Heat-bath dynamics of sequences of 4 letters with forbidden neighbours

Each site of an infinite chain holds one of a, b, c, d. There may be no string bc, bd, cb, cc, cd, db, dc or dd. A configuration's weight has a factor 2 for each d. At rate 1 each site is redrawn given all the others. Bound the generator's gap Δ in equilibrium.

All bounds are rounded outwards (lower ones down, upper ones up). The percentage width comes from the printed bounds, as does the percentage after “at least”, which is rounded down.

Minus the generator is H = Σhᵢ, with projectors hᵢ = 1 − (conditional average over site i). In each context, with a dot for that site, the odds of a:b:c:d are
1:1:1:2 in a·a
1:1:0:0 in a·b b·a b·b
Elsewhere its value is forced.
The moves connect all fillings of 2 or more sites, so only constants are invariant.

Path coupling gives Δ ≥ κ if a one-site difference between two copies always heals faster, by κ, than it spreads. The same update rule extends to forbidden configurations, so the copies may pass through those. The difference heals at rate 1, and spreads at the total variation by which it shifts a neighbour's law. When the site beyond is a, b, c, d, that is:
difference | either side | worst total
a/b | 3/5, 0, 0, 0 | 6/5
a/c | 4/5, 1/2, 0, 0 | 8/5
a/d | 4/5, 1/2, 0, 0 | 8/5
b/c | 1/2, 1/2, 0, 0 | 1
b/d | 1/2, 1/2, 0, 0 | 1
c/d | 0, 0, 0, 0 | 0
So κ = 1 − 8/5 = −3/5, which fails.

H² is H plus anticommutators, and only nearby ones can be negative. They obey {hᵢ,hⱼ} ≥ −c(hᵢ + hⱼ), with c the largest canonical correlation below 1 between the two sites, given the rest. The leading cases, one for each nonzero value:
context | joint weights | c²
a··a | [[1,1,1,2], [1,1,0,0], [1,0,0,0], [2,0,0,0]] | 100x² − 69x + 9 = 0, x = 0.515
a··b | [[1,1,0,0], [1,1,0,0], [1,0,0,0], [2,0,0,0]] | 3/10
So c ≤ 0.718: H² ≥ (1 − 2c)H has coefficient −0.436 and fails.

The transfer matrix on a, b, c, d is [[1,1,1,2], [1,1,0,0], [1,0,0,0], [1,0,0,0]]. From x(x³ − 2x² − 3x + 3) = 0 its top eigenvalue is 2.700, with left vector (1, 0.5884, 0.3704, 0.7408) and right (1, 0.5884, 0.3704, 0.3704). Unrounded, these give P(aa) = 0.211, P(ab) = 0.124, P(ac) = 0.078, P(ad) = 0.156, P(ba) = 0.124, P(bb) = 0.073, P(ca) = 0.078, P(da) = 0.156.

Upper bounds. A test function Σₓe^(ikx)uₓ gives Δ ≤ f/S, its Dirichlet form over its variance, per site. Below, [w] is 1 where the string w occurs and 0 elsewhere. For u = [a] − [d] at k = π, f sums probability × rate × |change|² over one direction of each move that contributes: (c→a) 0.0781 × 1/5 × 1; (d→a) 0.156 × 1/5 × 4; (d→b) 0.156 × 1/5 × 1; (d→c) 0.156 × 1/5 × 1; a(b→a)a 0.0781 × 1/5 × 1; a(b→a)b 0.0459 × 1/2 × 1; b(b→a) 0.0729 × 1/2 × 1. S is the Fourier sum of the covariances at all distances, and both come from unrounded values. The best few distinct bounds from each length of string, with k the best multiple of π/2 or π/3 for each u:
u | mean | covariance at distance 0, 1, … | k | S | f | Δ ≤
[a] | 0.569 | 0.245, −0.113, 0.0667 | π | 0.756 | 0.122 | 0.162
[a] − [b] | 0.372 | 0.627, −0.103, 0.122 | π | 1.302 | 0.3939 | 0.303
[a] − [c] | 0.491 | 0.406, −0.186, 0.102 | π | 1.223 | 0.2156 | 0.177
[a] − [d] | 0.413 | 0.555, −0.272, 0.147 | π | 1.74 | 0.278 | 0.160
[ac] | 0.0781 | 0.0720, −0.00609, 0.00462 | π | 0.1030 | 0.06245 | 0.607
[ad] | 0.156 | 0.132, −0.0244, 0.0185 | π | 0.256 | 0.0937 | 0.367
Optimizing u on 2, 3, 4, 5 sites (4, 14, 30, 80 parameters, 0.06 s) gives Δ ≤ 0.134, 0.11703, 0.11693, 0.11692 at k = π.

Lower bounds. Let εₘ be the least nonzero level of m consecutive terms with the worst fixed boundary. Terms more than 1 apart commute, so their products are ≥ 0, and ‖h‖ ≤ 1. Squaring the block and adding its translates, as Knabe did, then gives Δ ≥ (mεₘ − 1)/(m − 1), which no length below makes positive. Gosset and Mozgunov's weights j(m + 1 − j) on the terms give (28/27)(ε₆ − 3/28) at m = 6. A semidefinite program also finds a γ for which H² − γH splits into positive m-term pieces and positive distant products, so Δ ≥ γ.
m | largest matrix | εₘ ≥ | that boundary | Gosset–Mozgunov | unknowns in the program | γ | seconds
2 | 8 | 0.2821 | a…a | none | 9 | fails (≈ −0.31) | 0.02
3 | 22 | 0.2279 | a…a | none | 92 | 0.0611 | 0.08
4 | 52 | 0.1924 | a…a | none | 654 | 0.11595 | 0.3
5 | 132 | 0.1743 | a…a | 0.0343 | 4262 | 0.11646 | 14
6 | 324 | 0.1604 | a…a | 0.0552 | – | not run | 0.1

So 0.11646 ≤ Δ ≤ 0.11692, a width of 0.39% of the upper bound. The level ε₆ exceeds Δ by at least 37%.